Two unequal rooms joined by one door

The hard box 0 < x < 10, 0 < y < 8 has a thin hard wall at x = 7, open for 1 < y < 7. Bound the lowest levels of the continuum −∇².

Bounds, including those on the lowest level's shift, are rounded outwards (lower ones down, upper ones up). Gaps, percentages and the shift come from the printed numbers.

Without the wall, the first levels are 41π²/1600 = 0.2529 and 89π²/1600 = 0.5490. With the door shut, the first is 113π²/3136 = 0.35563. At energy E, the mode sin qy with q = mπ/8 has κ = √(q² − E), and with unit value at the wall and zero at both ends, its slope drops there by D = κ(coth 7κ + coth 3κ).

Weinstein's method lowers the levels by relaxing ψ = 0 on the wall to the single condition ∫gψ dy = 0. Take g = 1 on (0, 0.75), 6 on (0.75, 1), 6 on (7, 7.25) and 1 on (7.25, 8), so that G = ∫g sin qy dy = [1 + 5 cos(3q/4) − 6 cos(q) + 6 cos(7q) − 5 cos(29q/4) − cos(8q)]/q. At E = 0.266:

m | κ | D | G | G²/D ≤
1 | 0.33435i | −0.1107 | 1.2296 | −13.65
3 | 1.059 | 2.122 | 3.1846 | 4.78
5 | 1.8945 | 3.789 | 3.857 | 3.93
7 | 2.700 | 5.400 | 3.046 | 1.72
9 | 3.4965 | 6.993 | 1.207 | 0.21
11 | 4.289 | 8.578 | −0.778 | 0.08
13 | 5.079 | 10.16 | −2.022 | 0.41
15 | 5.868 | 11.74 | −2.035 | 0.36
17 | 6.656 | 13.31 | −0.926 | 0.07
19 | 7.443 | 14.89 | 0.689 | 0.04

The modes that the table skips have G = 0. The later terms add at most 1.20, for a total of at most −0.85. A negative total means that the constraint removes the one level below E, so λ₁ ≥ 0.266. From above, let ψ solve −∇²ψ = Eψ in each room. Across the door it is piecewise linear, with 0 at the ends and 1 at 1.5, 2 at 4 and 1 at 6.5. Its transform is F = [−2 sin(q) + 8/5 sin(3q/2) + 4/5 sin(4q) + 8/5 sin(13q/2) − 2 sin(7q)]/q². At E = 0.272:

m | κ | D | F | F²D ≤
1 | 0.343202i | −0.17021 | 6.7899 | −7.847
3 | 1.056 | 2.116 | −0.978 | 2.024
5 | 1.893 | 3.786 | −0.589 | 1.314
7 | 2.699 | 5.398 | −0.6606 | 2.356
9 | 3.4956 | 6.991 | −0.026 | 0.005
11 | 4.288 | 8.576 | 0.1886 | 0.306
13 | 5.078 | 10.16 | 0.2929 | 0.872
15 | 5.867 | 11.73 | 0.0723 | 0.062
17 | 6.655 | 13.31 | −0.0563 | 0.043
19 | 7.443 | 14.89 | −0.137 | 0.280

The modes that the table skips have F = 0. The later terms add at most 0.209, for a total of at most −0.376. This has the sign of ∫|∇ψ|² − Eψ², so λ₁ ≤ 0.272. With several functions of each kind the sums become matrices, whose negative eigenvalues count the levels. The first row below starts afresh, with a constant g on each piece of wall and a single hat function in each door, and later rows subdivide these, most finely near the wall's tips.

functions g, ψ | λ₁ | λ₂ | λ₃ | λ₄ | λ₁'s gap/shift | time
2, 1 | 0.263 to 0.282 | 0.564 to 0.593 | 0.750 to 0.819 | 1.043 to 1.046 | 22% | 80 ms
6, 5 | 0.2668 to 0.2705 | 0.5690 to 0.5750 | 0.757 to 0.779 | 1.044 to 1.045 | 4.2% | 0.1 s
12, 11 | 0.26755 to 0.26825 | 0.5700 to 0.5713 | 0.7593 to 0.7620 | 1.044 to 1.045 | 0.80% | 0.2 s
26, 23 | 0.267756 to 0.267830 | 0.5703 to 0.5706 | 0.7597 to 0.7602 | 1.044 to 1.045 | 0.084% | 0.3 s

The shift of λ₁ from the shut room is 0.08780 to 0.08788, and the table divides by the first. That is 85% of what removing the wall would give, with 75% of it open.